Ground-state bootstrap of two planar rotors with gear-like coupling

The angles φⱼ have period 2π, and nⱼ = −i ∂/∂φⱼ has no cut-off. H = n₁² + n₂² + V, with
  V = 2 cos φ₁ − 0.5 cos(φ₁ + φ₂).
Bound the ground energy E₀ on both sides.

Bounds, including derived ones, are rounded outwards (lower ones down, upper ones up). Gaps and growth factors come from the printed numbers.

The ground state is invariant under (φ₁, φ₂) → (−φ₁, −φ₂). For an angle θ, write i[H, θ] = 2κm with [θ, m] = i, and V′ = i[m, V]. The stationarity of m sin tθ is the recursion 2κt⟨m cos tθ m⟩ = ⟨V′ sin tθ⟩ − ½κt³⟨cos tθ⟩. For instance, at t = 1:
  θ = φ₁ + φ₂: κ = 2, m = 0.5n₁ + 0.5n₂, V′ = −sin φ₁ + 0.5 sin(φ₁ + φ₂)
    ⟨m cos θ m⟩ = (1 − 2⟨cos φ₂⟩ − 4⟨cos(φ₁ + φ₂)⟩ + 2⟨cos(2φ₁ + φ₂)⟩ − ⟨cos(2φ₁ + 2φ₂)⟩)/16
  θ = φ₁: κ = 1, m = n₁, V′ = −2 sin φ₁ + 0.5 sin(φ₁ + φ₂)
    ⟨m cos θ m⟩ = −0.5 − 0.25⟨cos φ₁⟩ + 0.125⟨cos φ₂⟩ + 0.5⟨cos 2φ₁⟩ − 0.125⟨cos(2φ₁ + φ₂)⟩

For a real periodic F, H is the local energy ε = (H exp F)/exp F plus a positive form in the operators ∂ⱼ − ∂ⱼF. Take
  F = −0.8 cos φ₁ + 0.2 cos(φ₁ + φ₂)
  ∂₁F = 0.8 sin φ₁ − 0.2 sin(φ₁ + φ₂)
  ∂₂F = −0.2 sin(φ₁ + φ₂)
  ε = −0.36 + 1.2 cos φ₁ + 0.16 cos φ₂ + 0.32 cos 2φ₁ − 0.1 cos(φ₁ + φ₂) − 0.16 cos(2φ₁ + φ₂) + 0.04 cos(2φ₁ + 2φ₂)
A sum of squares proves ε ≥ −1.49, so E₀ ≥ −1.49. With more harmonics,
  F = −1.1 cos φ₁ − 0.17 cos φ₂ − 0.06 cos 2φ₁ + 0.17 cos(φ₁ + φ₂) + 0.01 cos(2φ₁ + φ₂) − 0.01 cos(2φ₁ + 2φ₂)
  ε = −0.6562 + 0.7918 cos φ₁ + 0.02 cos φ₂ + 0.3667 cos 2φ₁ − 0.1312 cos(φ₁ + φ₂) + 0.0204 cos(φ₁ − φ₂) + 0.01205 cos 2φ₂ + 0.132 cos 3φ₁ − 0.1404 cos(2φ₁ + φ₂) − 0.0509 cos(φ₁ + 2φ₂) + 0.0072 cos 4φ₁ − 0.0424 cos(3φ₁ + φ₂) − 0.0528 cos(2φ₁ + 2φ₂) − 0.0024 cos(4φ₁ + φ₂) + 0.0271 cos(3φ₁ + 2φ₂) + 0.0034 cos(2φ₁ + 3φ₂) + 0.00265 cos(4φ₁ + 2φ₂) − 0.0068 cos(3φ₁ + 3φ₂) − 0.0006 cos(4φ₁ + 3φ₂) + 0.0004 cos(4φ₁ + 4φ₂)
Now ε ≥ −1.27, so E₀ ≥ −1.27.

At level L, an operator O combines products of up to L of V's exponentials, and of up to L − 1 with one nⱼ. Every state has ⟨O†O⟩ ≥ 0, and the ground state is stationary and has ⟨O†[H, O]⟩ ≥ 0 too. The least and greatest ⟨H⟩ that they allow bound E₀, by exactly checked semidefinite duals. The gap is from the lower bound to the best trial energy, relative to the energy gained from V, −E₀ ≈ 1.15.

L | operators | lower, from ⟨O†O⟩ alone | lower | upper | gap | seconds
1 | 7 | −1.329 | −1.269 | none | 0.10 | 0.03
2 | 23 | −1.169 | −1.1556 | −0.355 | 0.0026 | 0.09
3 | 51 | −1.1555 | −1.152643 | −0.985 | 1.3×10⁻⁵ | 0.6

Trial states give E₀ ≤ −1.136 (a product state) and E₀ ≤ −1.152628 (all |nⱼ| ≤ 15). The bootstrap's upper bound can't pass about −1.04, the ground energy with n shifted by (0.5, 0.5), whose commutators are the same. With constraints left out at level 2:

restriction | lower | distance from the best trial energy grows by
no exponential multiplies an nⱼ | −1.182 | ×9.9
only multiples of one term's angle | −1.1598 | ×2.4
⟨O†[H, O]⟩ ≥ 0 only at level 1, stationarity kept | −1.167 | ×4.8
no new operator uses φ₁ + φ₂ | −1.190 | ×13
no new operator uses φ₁ | −1.235 | ×28

The constraints bound other means too. The last two columns are uncertified.

mean of | certified at level 2, with ⟨H⟩ ≤ the trial energy | an optimum of ⟨O†O⟩ ≥ 0 at level 1 | product state
cos(φ₁ + φ₂) | [0.287, 0.359] | 0.46 | 0.26
cos φ₁ | [−0.758, −0.744] | −0.76 | −0.76
n₁² | [0.431, 0.458] | 0.34 | 0.44
n₁n₂ | [0.0219, 0.0314] | 0.014 | 0 within 10⁻⁴
n₂² | [0.053, 0.087] | 0.076 | 0.060

O = −sin φ₁ − 0.6 sin(φ₁ + φ₂) has zero mean, ⟨O[H, O]⟩ ≤ 0.764 and ⟨O²⟩ ≥ 0.395, so E₁ − E₀ ≤ 1.935 (diagonalization gives 1.015). Second-order perturbation theory gives −2.063, which is provably too low. The harmonic approximation min V + ½Σω, with min V ≈ −2.5 and ω ≈ 0.87, 2.29, gives −0.92, which is provably too high.